Superlattice of three kinds of layer, with ε₁, ε₂, ε₃, ε₄, ε₅, ε₆, ε₇ and ε₈

An infinite stack has layers of kinds A, B and C. A bracket is 1 if the layers that end at i match it, forwards or backwards, and 0 otherwise, where a dot matches any layer. The energy is the sum over i of w = ε₁[B] + ε₂[C] + ε₃[AB] + ε₄[AC] + ε₅[BC] + ε₆[A.A] + ε₇[A.B] + ε₈[BAC]. Bound the least energy per layer, E₀, over all sequences, for (ε₁, ε₂, ε₃, ε₄, ε₅, ε₆, ε₇, ε₈) = (2, 3, −1, −3, −1, 1, −2, 1), (8, 8, 7, 2, 2, 7, 5, 5) and (2, 1, −1, −2, 1, −1, −1, −2).

A sequence is a walk v → v′ on 9 states, the last two symbols, and w(x) is the cost of appending x. For any function u, u(v′) − u(v) telescopes, so E₀ ≥ min [w + u(v′) − u(v)] over all steps. Any cycle's mean cost is an upper bound, and the best u reaches the minimum mean cycle.

For (2, 3, −1, −3, −1, 1, −2, 1), no step is cheaper than appending A to BC, so E₀ ≥ −3 − 2 = −5. Let fₖ(v) = min [w + fₖ₋₁(v′)], with f₀ = 0, be the least cost of k steps from v.

v | w(A) | w(B) | w(C) | f₁ | f₂ | f₃ | f₄
AA | 1 | −1 | 0 | −1 | −2 | −4 | −6
AB | 0 | 0 | 2 | 0 | −3 | −5 | −6
AC | −2 | −1 | 3 | −2 | −2 | −4 | −5
BA | −2 | 1 | 1 | −2 | −3 | −4 | −6
BB | −3 | 2 | 2 | −3 | −5 | −6 | −7
BC | −5 | 1 | 3 | −5 | −5 | −7 | −7
CA | 0 | 2 | 0 | 0 | −2 | −2 | −4
CB | −1 | 2 | 2 | −1 | −3 | −4 | −5
CC | −3 | 1 | 3 | −3 | −3 | −5 | −5

Cutting the walk into free pieces of k steps gives E₀ ≥ min fₖ/k = −5, −5/2, −7/3, −7/4. Karp's algorithm finds the cycle (AABB), which gives E₀ ≤ −3/2, leaving gaps of 78%, 22%, 19%, 5.6%. Gaps are relative to the full range of the energy per layer, from the minimum to the maximum mean cycle, 9/2. Take u = min [fₖ + (3/2)k] over k = 0 to 4. Then no excess Δ = w + u(v′) − u(v) + 3/2 is negative:

v | u | Δ(A) | Δ(B) | Δ(C)
AA | 0 | 5/2 | 0 | 1
AB | −1/2 | 3/2 | 0 | 1/2
AC | −1/2 | 0 | 1 | 7/2
BA | −1/2 | 0 | 5/2 | 5/2
BB | −2 | 0 | 7/2 | 2
BC | −7/2 | 0 | 6 | 13/2
CA | 0 | 3/2 | 3 | 1
CB | 0 | 0 | 3/2 | 0
CC | −3/2 | 0 | 4 | 9/2

Δ vanishes along BB → BA → AA → AB → BB, which repeats (AABB), so E₀ = (ε₁ + ε₃ + 2ε₇)/2 = −3/2. No other cycle ties. A cheapest fault, …(AABB) AABAABB (AABB)…, pays 3/2 on AB → BA. Now vary ε₂ alone. As E₀ is concave, certificates at the crossings and limits (not shown) prove the whole table.

a ground state | E₀ | range
(C) | ε₂ | ε₂ ≤ −6
(ACC) | (2ε₂ − 6)/3 | −6 ≤ ε₂ ≤ −3
(AC) | (ε₂ − 5)/2 | −3 ≤ ε₂ ≤ 2
(AABB) | −3/2 | ε₂ ≥ 2

For (8, 8, 7, 2, 2, 7, 5, 5), no step is cheaper than appending A to CA, so E₀ ≥ 0.

v | w(A) | w(B) | w(C) | f₁ | f₂ | f₃ | f₄
AA | 7 | 20 | 10 | 7 | 14 | 19 | 20
AB | 14 | 13 | 10 | 10 | 17 | 17 | 20
AC | 9 | 15 | 8 | 8 | 9 | 10 | 17
BA | 5 | 15 | 15 | 5 | 12 | 19 | 24
BB | 12 | 8 | 10 | 8 | 16 | 17 | 20
BC | 7 | 10 | 8 | 7 | 7 | 10 | 17
CA | 0 | 20 | 10 | 0 | 7 | 14 | 19
CB | 7 | 8 | 10 | 7 | 12 | 17 | 20
CC | 2 | 10 | 8 | 2 | 2 | 9 | 16

So E₀ ≥ min fₖ/k = 0, 1, 3, 4. Karp's algorithm finds the cycle (AACC), which gives E₀ ≤ 5, leaving gaps of 53%, 42%, 21%, 11%. Gaps are relative to the full range, 19/2. Take u = min [fₖ − 5k] over k = 0 to 4. Then no excess Δ = w + u(v′) − u(v) − 5 is negative:

v | u | Δ(A) | Δ(B) | Δ(C)
AA | 0 | 2 | 15 | 0
AB | 0 | 9 | 8 | 0
AC | −5 | 4 | 15 | 0
BA | 0 | 0 | 10 | 5
BB | 0 | 7 | 3 | 0
BC | −5 | 2 | 10 | 0
CA | −5 | 0 | 20 | 5
CB | 0 | 2 | 3 | 0
CC | −8 | 0 | 13 | 3

Δ vanishes along CC → CA → AA → AC → CC, which repeats (AACC), so E₀ = (ε₂ + ε₄)/2 = 5. No other cycle ties. A cheapest fault, …(AACC) AAACC (AACC)…, pays 2 on AA → AA. Now vary ε₄ alone.

a ground state | E₀ | range
(AC) | (15 + 2ε₄)/2 | ε₄ ≤ −15/2
(AAC) | (15 + 2ε₄)/3 | −15/2 ≤ ε₄ ≤ −6
(AACC) | (8 + ε₄)/2 | −6 ≤ ε₄ ≤ 6
(A) | 7 | ε₄ ≥ 6

For (2, 1, −1, −2, 1, −1, −1, −2), no step is cheaper than appending A to AC, so E₀ ≥ −2 − 1 = −3.

v | w(A) | w(B) | w(C) | f₁ | f₂ | f₃ | f₄
AA | −1 | 0 | −1 | −1 | −4 | −5 | −8
AB | −2 | 1 | 2 | −2 | −5 | −8 | −9
AC | −3 | 2 | 1 | −3 | −4 | −7 | −9
BA | −1 | 1 | −3 | −3 | −6 | −7 | −10
BB | −2 | 2 | 2 | −2 | −5 | −8 | −9
BC | −3 | 3 | 1 | −3 | −4 | −7 | −9
CA | 0 | −1 | −1 | −1 | −4 | −6 | −9
CB | −1 | 2 | 2 | −1 | −4 | −7 | −8
CC | −2 | 3 | 1 | −2 | −3 | −6 | −8

So E₀ ≥ min fₖ/k = −3, −3, −8/3, −5/2. Karp's algorithm finds the cycle (ABAC), which gives E₀ ≤ −9/4, leaving gaps of 16%, 16%, 8.8%, 5.3%. Gaps are relative to the full range, 19/4. Take u = min [fₖ + (9/4)k] over k = 0 to 4. Then no excess Δ = w + u(v′) − u(v) + 9/4 is negative:

v | u | Δ(A) | Δ(B) | Δ(C)
AA | 0 | 5/4 | 1 | 1/2
AB | −5/4 | 0 | 13/4 | 19/4
AC | −3/4 | 0 | 19/4 | 4
BA | −3/2 | 11/4 | 7/2 | 0
BB | −5/4 | 0 | 17/4 | 19/4
BC | −3/4 | 0 | 23/4 | 4
CA | 0 | 9/4 | 0 | 1/2
CB | −1/4 | 0 | 13/4 | 15/4
CC | 0 | 1/4 | 5 | 13/4

Δ vanishes along AC → CA → AB → BA → AC, which repeats (ABAC), so E₀ = (ε₁ + ε₂ + 2ε₃ + 2ε₄ + 2ε₆ + 2ε₈)/4 = −9/4. No other cycle ties. A cheapest fault, …(ABAC) AC (ABAC)…, pays 1/2 on CA → AC. Now vary ε₂ alone.

a ground state | E₀ | range
(C) | ε₂ | ε₂ ≤ −5
(AC) | (ε₂ − 5)/2 | −5 ≤ ε₂ ≤ 0
(ABAC) | (ε₂ − 10)/4 | 0 ≤ ε₂ ≤ 6
(A) | −1 | ε₂ ≥ 6